Weighted Anderson clusters for a spin-1 Heisenberg strip with two sites, one triangle and one square per cell

Each cell n ∈ ℤ has spins aₙ and bₙ of length 1 (ħ = 1), and

H = Σₙ [aₙ·bₙ + aₙ·aₙ₊₁ + aₙ·bₙ₊₁ + bₙ·aₙ₊₂].

Bound the ground-state energy per cell, e, by sharing each coupling among its copies in a finite cluster, equally and then optimally.

Gaps come from the printed, rounded bounds.

If the translates of K add up to H, then e is at least K's lowest level. All bounds are verified and rounded outwards. On the consecutive sites b₁, a₂, b₂, a₃, b₃ (written b₁…b₃), equal shares give

K = (1/2) (a₂·b₂ + a₃·b₃) + a₂·a₃ + a₂·b₃ + b₁·a₃.

The lowest sectors of K begin at −4.152 for total spin 0 (6 multiplets), −4.6102 for 1 (15), −4.049 for 2 (15) and −2.491 for 3 (10). So e ≥ −4.611.

The lowest multiplet has ⟨a₂·b₂⟩ = −1.20 and ⟨a₃·b₃⟩ = 0.49. To first order, moving part of a positive coupling to a copy with a higher mean raises the level. Optimizing and rounding gives

K = a₃·b₃ + a₂·a₃ + a₂·b₃ + b₁·a₃.

The lowest sectors of K begin at −4 for total spin 0, −4 for 1, −4 for 2 and −3 for 3. So e ≥ −4. These shares leave b₂ out altogether.

Matrix-product states of bond dimension χ give e ≤ −2.588 (χ = 2), −2.881 (χ = 4), −2.983 (χ = 8), −3.055 (χ = 16), −3.087 (χ = 32) and −3.100 (χ = 48). For 6 of the 10 clusters tried, picked by their results, the table has the lower bound with equal shares, that level's total spin, and the bound with optimized shares. A gap is the distance to −3.100 as a fraction of |e| ≈ 3.100.

cluster | spins | states | equal shares | total spin | gap | optimized | gap | time
b₁…b₃ | 5 | 243 | −4.611 | 1 | 49% | −4 | 29% | 0.05 s
a₁…b₃ | 6 | 729 | −4.251 | 0 | 37% | −4 | 29% | 0.07 s
b₁…b₄ | 7 | 2187 | −3.891 | 1 | 26% | −3.579 | 15% | 0.2 s
b₁…a₅ | 8 | 6561 | −3.836 | 1 | 24% | −3.503 | 13% | 0.4 s
a₁…a₅ | 9 | 19683 | −3.782 | 1 | 22% | −3.473 | 12% | 2 s
b₁…b₅ | 9 | 19683 | −3.650 | 1 | 18% | −3.440 | 11% | 2 s

So −3.440 ≤ e ≤ −3.100. The lower bound comes from the row b₁…b₅, by a separate certificate that is not printed. Optimized, b₁…b₄ already beats the −3.650 of nine spins with equal shares. On b₁…b₄ optimizing gains 0.312. With the rest kept equal, reweighting aₙ·bₙ alone recovers 64% of the unrounded gain; aₙ·aₙ₊₁ alone, under 0.1%; aₙ·bₙ₊₁ alone, 15%; bₙ·aₙ₊₂ alone, 4% (separate gains need not add up).

On b₁…b₅, the rounded shares below, listed from left to right, prove e ≥ −3.441. This cluster's −3.440 in the table above uses the shares before rounding. At the optimum, some state of the lowest level gives all copies of a term one mean. The means are uncertified.

term | copies' means at equal shares | new shares | common mean at the optimum | trial state
aₙ·bₙ | −1.28, −0.03, −0.02, −0.95 | 0.06, 0.39, 0.38, 0.17 | −0.653 | −0.710
aₙ·aₙ₊₁ | −0.81, −0.80, 0.14 | 0.31, 0.36, 0.33 | −0.421 | −0.555
aₙ·bₙ₊₁ | −0.96, −0.99, −1.26 | 0.29, 0.43, 0.28 | −0.870 | −0.548
bₙ·aₙ₊₂ | −1.46, −1.42, −1.68 | 0.39, 0.38, 0.23 | −1.496 | −1.288

Periodic rings have the uncertified energies per cell −3.1188 for 4 cells (inside [−3.440, −3.100]) and −3.3128 for 5 (inside).

With coupling J on bₙ·aₙ₊₂, the cluster b₁…b₃ has these rounded best shares. The upper bounds use χ ≤ 16.

J | equal-share bound | shares of aₙ·bₙ | e ≥ | e ≤
0.25 | −3.285 | 0.25, 0.75 | −3.009 | −2.350
0.5 | −3.710 | 0.1, 0.9 | −3.302 | −2.520
1.5 | −5.550 | 0, 1 | −5 | −3.771
2 | −6.509 | 0, 1 | −6 | −4.620